Two proposed lower bounds for three attracting masses, 1, 2 and 3

In the 3D continuum (ħ = 1), three particles with masses 1, 2 and 3 have
H = p₁²/2 + p₂²/4 + p₃²/6 − 5/r₁₂ − 1/r₁₃ − 5/r₂₃.
E is the bottom of the spectrum at zero total momentum.
Test these claims.
(a) E is concave in the inverse masses and couplings, so they may be replaced by their means, 11/18 and 11/3. Hall and Post's bound then gives E ≥ −(9/8)·(11/3)²/(11/18).
(b) The local energy of exp(−10r₁₂/3 − 3r₁₃/4 − 6r₂₃) is −569/24 − (5/2)·cos θ₁ − 10·cos θ₂ − (3/2)·cos θ₃, with θᵢ the angle at i. A triangle's cosines sum to at most 3/2, at 60°, so E ≥ −569/24 − (5/2 + 10 + 3/2)/2.

Final and intermediate bounds are rounded outwards (lower ones down, upper ones up) unless marked otherwise, with their coefficients rounded in the safe direction. The gap comes from the printed bounds.

1. A trial state. Any state's mean energy bounds E from above. Put r₁₂ = x + y, r₁₃ = x + z, r₂₃ = y + z, with volume r₁₂r₁₃r₂₃ dx dy dz. For the weight exp(−αx − βy − γz), let Π = αβγ. In units of 1/Π³, the overlap (the integral of 1) is 2(α + β + γ)(αβ + αγ + βγ) − 4Π, and the integral of 1/r₁₂ is 2α²β² + (α + β + γ)Π. By parts, ψ = e^(−F) has ⟨p²⟩ = ⟨∇²F⟩/2. Take ψ = exp(−r₁₂ − r₁₃/2 − 2r₂₃).
ψ² has (α, β, γ) = (3, 6, 5), Π = 90 and overlap 2·14·63 − 4·90 = 1404. 1/r₁₂ gives 2·18² + 1260 = 1908, 1/r₁₃ gives 2·15² + 1260 = 1710 and 1/r₂₃ gives 2·30² + 1260 = 3060.
Then p₁² gives 1908 + (1/2)·1710 = 2763, p₂² gives 1908 + 2·3060 = 8028 and p₃² gives (1/2)·1710 + 2·3060 = 6975. The kinetic energy is (1/2)·2763 + (1/4)·8028 + (1/6)·6975 = 4551 and the net attraction is 5·1908 + 1710 + 5·3060 = 26550.
Multiplying the exponents by λ gives ⟨H⟩ ≤ 3.2415λ² − 18.910λ. At λ ≈ 2.917, E ≤ −18.910²/(4·3.2415) ≤ −27.57.

2. A bound that holds. Each of these momenta is conjugate to its pair's separation, and is squared using p₁ + p₂ + p₃ = 0:
k₁₂ = 5p₁/6 − p₂/6, k₁₂² = 5p₁²/6 + p₂²/6 − 5p₃²/36
k₁₃ = 0.8p₁ − p₃/5, k₁₃² = 0.8p₁² − 0.16p₂² + p₃²/5
k₂₃ = 0.43p₂ − 0.57p₃, k₂₃² = −0.2451p₁² + 0.43p₂² + 0.57p₃²
The kinetic energy is at least 0.598k₁₂² + 0.122k₁₃² + 0.395k₂₃², term by term:
p₁²: (5/6)·0.598 + 0.8·0.122 − 0.2451·0.395 ≤ 1/2
p₂²: (1/6)·0.598 − 0.16·0.122 + 0.43·0.395 ≤ 1/4
p₃²: −(5/36)·0.598 + 0.2·0.122 + 0.57·0.395 ≤ 1/6
As ak² − g/r ≥ −g²/(4a), E ≥ −(25/0.598 + 1/0.122 + 25/0.395)/4 ≥ −28.33.

3. The claims.
(a) comes to −24.75, and is false: the trial state lies at least 2.82 below it. Concavity runs the other way: the symmetric system is the mean of the six relabellings of this one, so its energy is at least E.
(b) comes to −30.70 (rounded up). That's true, as E ≥ −28.33, but the argument fails. With unequal weights the equilateral triangle isn't the worst: the cosine terms reach 10 + 5/2 − 3/2 = 11, not 7.

Result: −28.33 ≤ E ≤ −27.57. The gap is 2.8% of the trial state's total binding, 27.57.